Cluster expansion of a lattice gas on the sawtooth chain: how to share the energy among clusters

The infinite sawtooth chain has sites (0,0) of type A and (1,1) of type B, repeated with period (2,0), with metric R² = x² + y². Each site has an occupation n = 0 or 1, and H = Σ V nᵢnⱼ + Σ W nᵢnⱼnₖ − Σ μ nᵢ, counting each pair once, with couplings labelled by symmetry class. W acts on every image of the right triangle (0,0), (2,0), (1,1) (1/2 per site).

class | R² | example | pairs per site
1 | 2 | (0,0) to (1,1), A–B | 1
2 | 4 | (0,0) to (2,0), A–A | 1/2

Bound the ground-state energy per site, E₀, for (V₁, V₂, W, μ) = (5, 2, 1, 8) and (6, 3, 1, 13).

With spatial averages θ = ⟨n⟩, P = ⟨nᵢnⱼ⟩ and T = ⟨nᵢnⱼnₖ⟩, the energy per site is E = V₁P₁ + (1/2)V₂P₂ + (1/2)WT − (1/2)μθ_A − (1/2)μθ_B. If a cluster's energy ε averages to E over its symmetry images, then E₀ ≥ min ε. Equal shares divide each coefficient by the number of such terms in the cluster. Optimized shares, from a linear program, move weight between terms that are congruent under the lattice's symmetries. Consistent marginals also allow differences of congruent products that are not in H, which average to zero too. Every bound is checked exactly on all states. The clusters need not be nested, and a site's letter also stands for its value.

sites | cluster | terms in θ_A, θ_B, P₁, P₂, T | states up to symmetry
3 | a (0,0), b (2,0), c (1,1) | 2, 1, 2, 1, 1 | 6
5 | a (−2,0), b (0,0), c (2,0), d (−1,1), e (1,1) | 3, 2, 4, 2, 2 | 20
7 | a (−2,0), b (0,0), c (2,0), d (4,0), e (−1,1), f (1,1), g (3,1) | 4, 3, 6, 3, 3 | 72
9 | a (−4,0), b (−2,0), c (0,0), d (2,0), e (4,0), f (−3,1), g (−1,1), k (1,1), l (3,1) | 5, 4, 8, 4, 4 | 272
11 | a (−4,0), b (−2,0), c (0,0), d (2,0), e (4,0), f (6,0), g (−3,1), k (−1,1), l (1,1), m (3,1), o (5,1) | 6, 5, 10, 5, 5 | 1056

The 3-site cluster can be checked by hand. The table below lists its states up to symmetry, with their sums of the terms in θ_A, θ_B, P₁, P₂, T, and their energies.
For (5, 2, 1, 8), equal shares for (θ_A, θ_B, P₁, P₂, T) are (−2, −4, 5/2, 1, 1/2), which gives ε₁ ≥ −4.
For (6, 3, 1, 13), equal shares are (−13/4, −13/2, 3, 3/2, 1/2), which gives ε₂ ≥ −27/4.

abc | sums of its terms | 2ε₁ | 4ε₂
000 | 0, 0, 0, 0, 0 | 0 | 0
001 | 0, 1, 0, 0, 0 | −8 | −26
010 | 1, 0, 0, 0, 0 | −4 | −13
011 | 1, 1, 1, 0, 0 | −7 | −27
110 | 2, 0, 0, 1, 0 | −6 | −20
111 | 2, 1, 2, 1, 1 | −3 | −20

For (5, 2, 1, 8), take vacancies on type A and particles on type B. Its moments (θ_A, θ_B, P₁, P₂, T) are (0, 1, 0, 0, 0), so E₀ ≤ −4. The table gives a lowest state of each cluster under equal shares, and its lower bounds. Gaps, in brackets, are relative to the ordering energy (a uniformly random configuration’s energy minus this one’s), −39/16 + 4 = 25/16. Consistent marginals gain nothing over optimized shares on these clusters. An entry “same” repeats the bound to its left.

sites | lowest state | equal | optimized
3 | 001 | −4 | same
5 | 10111 | −25/6 (11%) | −4
7 | 1001111 | −13/3 (21%) | −4
9 | 100011111 | −87/20 (22%) | −4
11 | 10000111111 | −13/3 (21%) | −4

So E₀ = −4. On 5 sites equal shares pick 10111, which, averaged over the cluster's symmetries, gives ⟨bd⟩ = 0 but ⟨ad⟩ = 1, although these are congruent.

For (6, 3, 1, 13), take vacancies only where x ≡ 0 mod 4 (4-site cell). Its moments are (1/2, 1, 1/2, 0, 0), so E₀ ≤ −27/4. Gaps, in brackets, are relative to the ordering energy, −73/16 + 27/4 = 35/16. Consistent marginals gain nothing over optimized shares on these clusters.

sites | lowest state | equal | optimized
3 | 011 | −27/4 | same
5 | 10111 | −47/6 (50%) | −27/4
7 | 1001111 | −31/4 (46%) | −27/4
9 | 100011111 | −38/5 (39%) | −27/4
11 | 10000111111 | −112/15 (33%) | −27/4

So E₀ = −27/4.

The linear programs for the two largest clusters took 0.08 s on 9 sites and 0.4 s on 11 sites.